The transverse-field Ising model on a polyhedron of 8 quadrilaterals and 4 pentagons, at Γ = 1.5

With Pauli matrices on 16 sites, H = C − Γ Σ Xᵢ and C = Σ J ZᵢZⱼ over 26 bonds:
J = 2 on 1–9, 2–10, 5–12, 6–7, 13–16
J = 1 on 1–2, 3–4, 3–12, 4–5, 5–6, 5–8, 6–14, 7–8, 8–11, 9–10, 11–12, 11–16, 12–13, 13–14
J = −1 on 1–4, 2–3, 7–15, 8–9, 10–11, 14–15, 15–16
Bound the lowest energy E₀.

Bounds are rounded outwards (lower ones down, upper ones up), and the values g(b) are rounded down before they are summed. Errors come from the printed bounds.

C is least, −23, in 32 configurations, such as {2,3,5,6,8,9,11,13} down, which frustrates 5–6, 5–8, 8–11, 10–11. So −23 − 16×1.5 = −47 ≤ E₀ ≤ −24, the energy with every X = 1. Give each site half of its bonds' energy, of size at most ½Σ|J|. Xᵢ anticommutes with that, so E₀ ≥ −4×√(1.5² + 1.5²) − 10×√(1.5² + 2²) − 2×√(1.5² + 2.5²) ≥ −39.317. That ignores frustration. Sharing out only 0.85C, and bounding the rest by C's minimum, E₀ ≥ −0.15×23 − 4×√(1.5² + 1.275²) − 10×√(1.5² + 1.7²) − 2×√(1.5² + 2.125²) ≥ −39.199.

No off-diagonal element is positive, so E₀ ≥ min Hψ/ψ over configurations, for any ψ > 0 (Barta). Take ψ = r^(C/2) with r = 0.772. If flipping site i raises C by 2bᵢ, then Hψ/ψ = Σ g(bᵢ) with g(b) = −b/2 − 1.5×0.772ᵇ, which is at least −2.912 at b = 5, −2.533 at 4, −2.191 at 3, −1.894 at 2, −1.658 at 1, −1.5 at 0, −1.444 at −1, −1.517 at −2, −1.761 at −3, −2.224 at −4, −2.971 at −5. The worst configuration at 7 of the 26 values of C:
C | configurations | down spins of the worst | Hψ/ψ
−23 | 32 | {2,3,5,6,8,9,11,13} | g(5) + 6g(4) + 4g(3) + 2g(2) + g(1) + 2g(0) ≥ −35.32
−21 | 36 | {1,3,5,7,10,11,13,14} | 2g(5) + 6g(4) + 4g(2) + 2g(1) + 2g(−1) ≥ −34.802
−19 | 144 | {1,4,6,8,10,12} | 2g(5) + 4g(4) + 3g(3) + 3g(2) + g(1) + g(0) + 2g(−2) ≥ −34.403
−7 | 4306 | {2…6,8,9,11,12,13} | 4g(4) + 2g(3) + 4g(2) + g(0) + g(−1) + g(−2) + g(−3) + 2g(−5) ≥ −34.254
3 | 7342 | {2,3,9} | 3g(4) + 2g(3) + g(2) + g(1) + g(−1) + 3g(−2) + g(−3) + 3g(−4) + g(−5) ≥ −32.932
11 | 1798 | {1,2,4,6,9,10} | g(4) + 2g(3) + g(2) + g(1) + 2g(−1) + 2g(−2) + 6g(−4) + g(−5) ≥ −32.704
31 | 2 | {1,2,9,10,15} | 4g(−3) + 10g(−4) + 2g(−5) ≥ −35.226
The other 19 values of C give at least −34.63, so Barta's bound is E₀ ≥ −35.32.

The eigenvector certifies −32.16906 ≤ E₀ ≤ −32.16905. It has mean X ≈ 0.65, and weight ≈ 0.19 on the 32 minima of C. Optimized Barta and Rayleigh bounds, with sizes counted after symmetry, and errors from that upper end relative to the 8.16905 that it gains below −24:
  log ψ ∝ C (1 parameter): −35.305 (38%) and −31.743 (5.2%)
  a weight per bond (16 parameters, 0.2 s): −34.719 (31%) and −31.808 (4.4%)
  + ZᵢZⱼ at distance 2 (38 parameters, 1 s): −32.899 (8.9%) and −32.107 (0.76%)
  + all ZᵢZⱼ (64 parameters, 3 s): −32.791 (7.6%) and −32.127 (0.51%)
  + any function of each bᵢ (76 parameters, 7 s): −32.559 (4.8%) and −32.146 (0.28%)
Minimizing ⟨H⟩ subject only to ⟨O†O⟩ ≥ 0 needs no enumeration. It gives −33.698 (19%; 201 moments) with O spanned by 1 and single Paulis and −33.698 (19%; 525 moments, 0.2 s) with bond ZZ too.

The two simple lower bounds at other fields, each retuned, with wC shared out among the sites and the rest bounded by C's minimum:
Γ | w | anticommutation ≥ | r | Barta ≥ | E₀ ≤
0.25 | 0.15 | −25.71 | 0.52 | −24.03 | −23.52
1 | 0.55 | −33.81 | 0.7121 | −29.90 | −27.57
3 | 1 | −57.29 | 0.8612 | −55.03 | −51.70
10 | 1 | −163.05 | 0.9524 | −162.43 | −161.03